A ladder of bounds on the lowest ¹Σ⁺, ³Σ⁺ and ³Π levels of HeH₃³⁺ (line with spacings R, 2R and R, R = 1.5 bohr)

Two electrons move in the continuum around fixed nuclei: H(1), He, H(2) and H(3) lie on a line in that order, with spacings R, 2R and R, where R = 1.5. In atomic units Ĥ = h₁ + h₂ + 1/r₁₂, with h = −∇²/2 − 1/r_H(1) − 2/r_He − 1/r_H(2) − 1/r_H(3). Energies omit the nuclear repulsion, 1/1.5 + 2/1.5 + 2/3 + 1/4.5 + 2/4.5 + 1/6 = 3.5. The point group is C∞v, of whose rotations about the z axis only multiples of 45° are used to sort the states. In each of the sectors ¹Σ⁺ (totally symmetric), ³Σ⁺ and ³Π (transforming like x), the levels are E₀ ≤ E₁ ≤ …, with each multiplet counted once. Enclose E₀.

Bounds are rounded outwards (lower ones and ρ down, upper ones up). Percentage gaps come from the printed numbers.

The simplest bound unites the centres. With the hydrogen-like g_A = −∇²/2 − 5/r_A, h = (1/5)g_H(1) + (2/5)g_He + (1/5)g_H(2) + (1/5)g_H(3), so dropping the repulsion and filling each g's shells gives at least −25 for singlets (1s²) and −15.625 for triplets (1s 2s). The states of h below −0.76 are counted by the eigenvalues above 1 of its Birman–Schwinger kernel. Expanding that in 1540 Sturmians, with a bound on the rest, shows that eigenvalue number 19 is at most 0.959, so there are only 18: 8×σ + 4×π + δ. Gaussian orbitals |i⟩ approximate those, and 3×π + 5×σ more allow for correlation. Bounds on their residuals prove h ≥ Σ eᵢ|i⟩⟨i| − 0.76(1 − P), where P projects on all 29. These are the main ones used below, with their radius about the centre of charge, their mean inverse distance from each kind of centre (which shows where they sit) and their e:

orbital | √⟨r²⟩ | ⟨1/r_H(1)⟩ | ⟨1/r_He⟩ | ⟨1/r_H(2)⟩ | ⟨1/r_H(3)⟩ | e
1σ | 1.55 | 0.72 | 1.98 | 0.33 | 0.22 | −3.2365
2σ | 2.42 | 0.27 | 0.35 | 1.07 | 0.75 | −2.0395
3σ | 2.77 | 1.11 | 0.72 | 0.32 | 0.28 | −1.8123
4σ | 2.80 | 0.34 | 0.53 | 0.51 | 0.65 | −1.4621
1π | 2.4 | 0.47 | 0.62 | 0.32 | 0.22 | −1.4592
5σ | 3.2 | 0.32 | 0.40 | 0.53 | 0.45 | −1.1647
2π | 3.1 | 0.29 | 0.34 | 0.46 | 0.38 | −1.1346
3π | 4.0 | 0.34 | 0.34 | 0.29 | 0.27 | −0.8652
4π | 4.3 | 0.27 | 0.31 | 0.26 | 0.24 | −0.7977

¹Σ⁺ has 13·14/2 (σ⊗σ) + 7·8/2 (π⊗π) + 1·2/2 (δ⊗δ) = 120 configurations. ³Σ⁺ has 13·12/2 (σ⊗σ) + 7·6/2 (π⊗π) = 99 configurations. ³Π has 13·7 (σ⊗π) + 7·1 (π⊗δ) = 98 configurations. Without repulsion a configuration has its bare energy, the sum of its e. A state with an electron outside P is only known to lie above −3.2365 − 0.76 = −3.9965, a ceiling on every bound from these orbitals. Bazley's projection restores part of the repulsion: by Cauchy–Schwarz, 1/r₁₂ is at least the operator that is (Q r₁₂ Q)⁻¹ on a set Q of configurations and 0 elsewhere, so that replacement lowers every level.

Alone in Q, a configuration is lifted by 1/⟨r₁₂⟩, which is less than its true ⟨1/r₁₂⟩, while the others stay at their bare energies. The lowest few are:

sector | configuration | bare | ⟨r₁₂⟩ | bare + 1/⟨r₁₂⟩ | ⟨1/r₁₂⟩
¹Σ⁺ | (1σ)² | −3.2365 − 3.2365 = −6.4730 | 1.096 | −5.56 | 1.24
¹Σ⁺ | 1σ 2σ | −3.2365 − 2.0395 = −5.2760 | 3.391 | −4.98 | 0.350
¹Σ⁺ | 1σ 3σ | −3.2365 − 1.8123 = −5.0488 | 1.936 | −4.53 | 0.747
¹Σ⁺ | 1σ 4σ | −3.2365 − 1.4621 = −4.6986 | 3.200 | −4.39 | 0.483
³Σ⁺ | 1σ 2σ | −3.2365 − 2.0395 = −5.2760 | 3.435 | −4.98 | 0.330
³Σ⁺ | 1σ 3σ | −3.2365 − 1.8123 = −5.0488 | 2.181 | −4.59 | 0.557
³Σ⁺ | 1σ 4σ | −3.2365 − 1.4621 = −4.6986 | 3.247 | −4.39 | 0.389
³Σ⁺ | 1σ 5σ | −3.2365 − 1.1647 = −4.4012 | 3.498 | −4.12 | 0.352
³Π | 1σ 1π | −3.2365 − 1.4592 = −4.6957 | 2.222 | −4.25 | 0.536
³Π | 1σ 2π | −3.2365 − 1.1346 = −4.3711 | 3.605 | −4.09 | 0.327
³Π | 1σ 3π | −3.2365 − 0.8652 = −4.1017 | 3.798 | −3.84 | 0.330
³Π | 1σ 4π | −3.2365 − 0.7977 = −4.0342 | 4.251 | −3.80 | 0.289

With Q made of all configurations of the lowest orbitals (19 s in all), each sector's first two levels are bounded as follows:

orbitals | size of Q in ¹Σ⁺ | E₀ ≥ | E₁ ≥ | size of Q in ³Σ⁺ | E₀ ≥ | E₁ ≥ | size of Q in ³Π | E₀ ≥ | E₁ ≥
1 | 1 | −5.5608 | −5.2760 | 0 | −5.2760 | −5.0488 | 0 | −4.6957 | −4.3711
2 | 3 | −5.5600 | −5.0488 | 1 | −5.0488 | −4.9849 | 0 | −4.6957 | −4.3711
3 | 6 | −5.5473 | −4.9790 | 3 | −4.9833 | −4.6986 | 0 | −4.6957 | −4.3711
4 | 10 | −5.5300 | −4.9717 | 6 | −4.9776 | −4.5564 | 0 | −4.6957 | −4.3711
7 | 16 | −5.5204 | −4.9708 | 10 | −4.9765 | −4.5541 | 5 | −4.3711 | −4.2410
12 | 25 | −5.5174 | −4.9697 | 16 | −4.9757 | −4.5490 | 14 | −4.2454 | −4.1017
18 | 47 | −5.5076 | −4.9690 | 34 | −4.9750 | −4.5422 | 36 | −4.2378 | −4.0699
24 | 77 | −5.5036 | −4.9684 | 60 | −4.9743 | −4.5387 | 66 | −4.2357 | −4.0633
29 | 120 | −5.4438 | −4.9661 | 99 | −4.9733 | −4.5215 | 98 | −4.2273 | −4.0586

For a normalized ψ of K symmetrized correlated Gaussians, λ = ⟨Ĥ⟩ is an upper bound and r = (Ĥ − λ)ψ is the residual. If λ < ρ ≤ E₁, then (Ĥ − E₀)(Ĥ − ρ) ≥ 0, which gives Temple's E₀ ≥ λ − ‖r‖²/(ρ − λ). Even with half its kinetic energy, h is certified to stay above −6.1. So with T the electrons' kinetic energy and any s > 0, Ĥ + c ≥ (T + s)/2 for c = 12.2 + s/2. Dividing the product by Ĥ + c discounts the residual's short wavelengths, and gives the weighted bound E₀ ≥ λ − μ(ρ + c)/(ρ − λ) for a certified μ ≥ 2⟨r|(T + s)⁻¹|r⟩. Both norms are rounded up far enough to cover the rounding of λ.

¹Σ⁺ has ρ = −4.967, s = 2 and c = 13.2:

K | λ | ‖r‖² | μ | Temple's bound | weighted bound | seconds
4 | −5.328 | 4.83 | 0.0924 | −18.8 | −7.436 | 0.1
8 | −5.357 | 2.63 | 0.0316 | −12.11 | −6.025 | 0.2
16 | −5.373 | 2.28 | 0.00930 | −10.99 | −5.562 | 0.5
32 | −5.3765 | 0.901 | 0.00187 | −7.58 | −5.4141 | 1.1
64 | −5.37722 | 0.368 | 0.000265 | −6.275 | −5.38254 | 2.8
128 | −5.377312 | 0.180 | 2.54×10⁻⁵ | −5.817 | −5.377822 | 9.0
256 | −5.3773206 | 0.0633 | 2.51×10⁻⁶ | −5.532 | −5.3773710 | 34

In the last row ρ − λ = 0.4103206, so the weighted bound subtracts 2.51×10⁻⁶·8.233/0.4103206 ≤ 0.0000504.

³Σ⁺ has ρ = −4.522, s = 2 and c = 13.2:

K | λ | ‖r‖² | μ | Temple's bound | weighted bound | seconds
4 | −4.884 | 3.69 | 0.114 | −15.1 | −7.617 | 0.09
8 | −4.941 | 2.83 | 0.0500 | −11.70 | −5.977 | 0.2
16 | −4.9633 | 1.74 | 0.0143 | −8.91 | −5.2446 | 0.5
32 | −4.9696 | 0.987 | 0.00350 | −7.18 | −5.0375 | 1.1
64 | −4.97094 | 0.416 | 0.000495 | −5.898 | −4.98051 | 2.9
128 | −4.97112 | 0.196 | 5.51×10⁻⁵ | −5.408 | −4.97219 | 8.9
256 | −4.9711419 | 0.0700 | 4.84×10⁻⁶ | −5.127 | −4.9712355 | 35

In the last row ρ − λ = 0.4491419, so the weighted bound subtracts 4.84×10⁻⁶·8.678/0.4491419 ≤ 0.0000936.

³Π has ρ = −4.059, s = 5 and c = 14.7 (its Gaussians also reach ³Φ, which Bazley's bound puts above −3.9965):

K | λ | ‖r‖² | μ | Temple's bound | weighted bound | seconds
4 | −4.164 | 3.18 | 0.0491 | −34.5 | −9.140 | 0.2
8 | −4.201 | 2.50 | 0.0245 | −21.9 | −6.037 | 0.4
16 | −4.214 | 1.60 | 0.00837 | −14.6 | −4.789 | 0.8
32 | −4.2196 | 0.818 | 0.00183 | −9.32 | −4.3409 | 2.1
64 | −4.2205 | 0.374 | 0.000382 | −6.54 | −4.2457 | 5.2
128 | −4.22074 | 0.139 | 6.19×10⁻⁵ | −5.081 | −4.22482 | 16
256 | −4.22077 | 0.113 | 1.68×10⁻⁵ | −4.920 | −4.22188 | 57

In the last row ρ − λ = 0.16177, so the weighted bound subtracts 1.68×10⁻⁵·10.641/0.16177 ≤ 0.00111.

Here are the lower bounds together. In brackets is each one's gap to the best upper bound, relative to the ionization energy (the ion's ground energy, from a separate trial function, less this level's upper bound: −3.236 + 5.377 = 2.141 for ¹Σ⁺, −3.236 + 4.971 = 1.735 for ³Σ⁺, −3.236 + 4.220 = 0.984 for ³Π).

method | ¹Σ⁺ | ³Σ⁺ | ³Π
united centres | −25 (917%) | −15.625 (614%) | −15.625 (1159%)
bare | −6.4730 (51%) | −5.2760 (18%) | −4.6957 (48%)
Bazley, one configuration | −5.5608 (8.6%) | −5.0488 (4.5%) | −4.3711 (15%)
Bazley, 29 orbitals | −5.4438 (3.1%) | −4.9733 (0.12%) | −4.2273 (0.66%)
Temple | −5.532 (7.2%) | −5.127 (9.0%) | −4.920 (71%)
weighted | −5.3773710 (0.0024%) | −4.9712355 (0.0054%) | −4.22188 (0.11%)
E₀ ∈ | [−5.3773710, −5.3773206] | [−4.9712355, −4.9711419] | [−4.22188, −4.22077]

³Σ⁺ − ¹Σ⁺ is in [0.4060851, 0.4062291], and the first row whose bound on ³Σ⁺ proves that order is "bare". ³Π − ¹Σ⁺ is in [1.1554406, 1.1566010], and the first row whose bound on ³Π proves that order is "bare". Adding 3.5 for the centres puts ¹Σ⁺ above −1.878, at least 0.969 above separated ground-state He + H⁺ + H⁺ + H⁺ (at most −(2 − 5/16)² ≤ −2.847, by a screened 1s² trial function). Adding 3.5 for the centres puts ³Σ⁺ above −1.472, at least 1.028 above separated ground-state He⁺ + H + H⁺ + H⁺ (−2 − 1/2 = −2.5). The lowest triplet is ³Σ⁺, as the same methods give ³Π ≥ −4.22188 and at least −3.9965 in every other sector. The last trial functions have these means, which are not bounds (Σ runs over the electrons, and equivalent centres are averaged):

state | kinetic energy | r₁₂ | 1/r₁₂ | Σ1/r_H(1) | Σ1/r_He | Σ1/r_H(2) | Σ1/r_H(3)
¹Σ⁺ | 2.988 | 1.40 | 0.951 | 1.484 | 3.368 | 0.657 | 0.439
³Σ⁺ | 2.723 | 3.78 | 0.287 | 0.946 | 2.269 | 1.403 | 1.094
³Π | 2.425 | 2.98 | 0.402 | 1.073 | 2.391 | 0.695 | 0.496